Rydberg blockade on an 11-site patch of the triangular lattice, at detuning Δ = 0

11 atoms sit on a triangular grid of spacing 1 (dots are empty):
 .   .   1
   2   3   4
 5   6   7
   8   9  10
 .   .  11
A radius of 1.3 blockades 20 pairs: 1–3, 1–4, 2–3, 2–5, 2–6, 3–4, 3–6, 3–7, 4–7, 5–6, 5–8, 6–7, 6–8, 6–9, 7–9, 7–10, 8–9, 9–10, 9–11, 10–11. No such pair may be doubly excited. In units of half the Rabi frequency, H = −Σ σˣᵢ − Δk on the allowed configurations, where k counts excited atoms and Δ = 0. Bound the lowest energy E₀.

Bounds, including those on Hψ/ψ, ⟨k⟩ and the cliques' levels, are rounded outwards (lower ones down, upper ones up). Widths come from the printed bounds.

Keeping the blockade only inside the cliques {1,3,4}, {2}, {5,6,8}, {7}, {9,10,11} enlarges the space, which can only lower the energy. Each clique is then a superatom whose drive grows as √size, with lowest level −√3 > −1.733 and −√1 = −1, so E₀ ≥ −3×1.733 − 2×1 = −7.199.

Off-diagonal elements are ≤ 0, so E₀ ≥ min Hψ/ψ for any ψ > 0 (Barta). The N(k) configurations with k excitations leave at most F(k) atoms free to be excited. Take ψ = 0.67ᵏ. Then Hψ/ψ (last column) is lowest for an excited set that leaves the most free:
k | N | such a set | its free atoms | F | −k/0.67 − 0.67F ≥
0 | 1 | {} | {1…11} | 11 | −7.37
1 | 11 | {1} | {2,5…11} | 8 | −6.86
2 | 35 | {1,2} | {7…11} | 5 | −6.34
3 | 37 | {1,2,8} | {7,10,11} | 3 | −6.49
4 | 9 | {1,2,7,8} | {11} | 1 | −6.65
5 | 1 | {1,2,7,8,11} | {} | 0 | −7.47
So this ψ gives E₀ ≥ −7.47. From above, ψ = 0.55ᵏ weights the rows by N×0.3025ᵏ ≈ 1, 3.33, 3.20, 1.02, 0.0754, 0.00253. The unrounded weights give ⟨k⟩ ≥ 1.519, so E₀ ≤ −(2/0.55)⟨k⟩ ≤ −5.52.

Now let ψ be any function of k. Barta gives E₀ ≥ −6.58 if every ratio r(k) = ψ(k+1)/ψ(k) has F(k)r(k) ≤ 6.58 − k/r(k−1). Rounding each down:
  r(0) = 6.58/11 → 0.5981
  r(1) = (6.58 − 1/0.5981)/8 → 0.6135
  r(2) = (6.58 − 2/0.6135)/5 → 0.664
  r(3) = (6.58 − 3/0.664)/3 → 0.6873
  r(4) = (6.58 − 4/0.6873)/1 → 0.7601
and finally 6.58 − 5/0.7601 ≈ 0.0019 ≥ 0. This is a tridiagonal eigenproblem with squared off-diagonals (k+1)F(k) = 11, 16, 15, 12, 5. Rayleigh's upper bound replaces F(k) by its mean (k+1)N(k+1)/N(k), giving 11, 2²×35/11 ≈ 12.7, 3²×37/35 ≈ 9.51, 4²×9/37 ≈ 3.89, 5²×1/9 ≈ 2.78.

Or each excited atom brings its own factor:
atoms | neighbours | factor | true occupation ≈
1, 11 | 1: {3,4} | 0.74 | 0.30
2, 8 | 2: {3,5,6} | 0.8 | 0.29
4, 10 | 4: {1,3,7} | 0.49 | 0.12
5 | 5: {2,6,8} | 0.46 | 0.10
3, 9 | 3: {1,2,4,6,7} | 0.46 | 0.04
7 | 7: {3,4,6,9,10} | 0.74 | 0.19
6 | 6: {2,3,5,7,8,9} | 0.4 | 0.03
Of the 94 configurations, none is worse than the first of these three:
  {4,6,10} excited, none free: −2/0.49 − 1/0.4 ≥ −6.582
  {2,4,8,10} excited, none free: −2/0.8 − 2/0.49 ≥ −6.582
  none excited, all free: −3×0.74 − 2×0.8 − 3×0.46 − 2×0.49 − 0.4 ≥ −6.580
So E₀ ≥ −6.582, against −7.47 with one factor.

Barta's and Rayleigh's bounds, each optimized separately, with parameters counted after symmetry and widths relative to the 5.7334 that driving provably gains:
  ψ(k), from the two tridiagonal eigenvalues (5 parameters): [−6.5800, −5.5527], 18%
  a factor per excited atom (7 parameters): [−6.5670, −5.7091], 15%
  × a function of k (11 parameters): [−6.1278, −5.7182], 7.1%
  × a factor per free atom (17 parameters): [−5.8027, −5.7322], 1.2%
  × pair factors at distance 2 in the blockade graph (27 parameters): [−5.7703, −5.7328], 0.65%
  eigenvector (all 94 configurations): [−5.7335, −5.7334]

Eigenvectors also give E₀ ≥ −5.3066 at Δ = −0.25 and −6.2253 at 0.25. By concavity in Δ, the ground state's ⟨k⟩ lies between 4(5.7334 − 5.3066) = 1.7072 and 4(6.2253 − 5.7334) = 1.9676.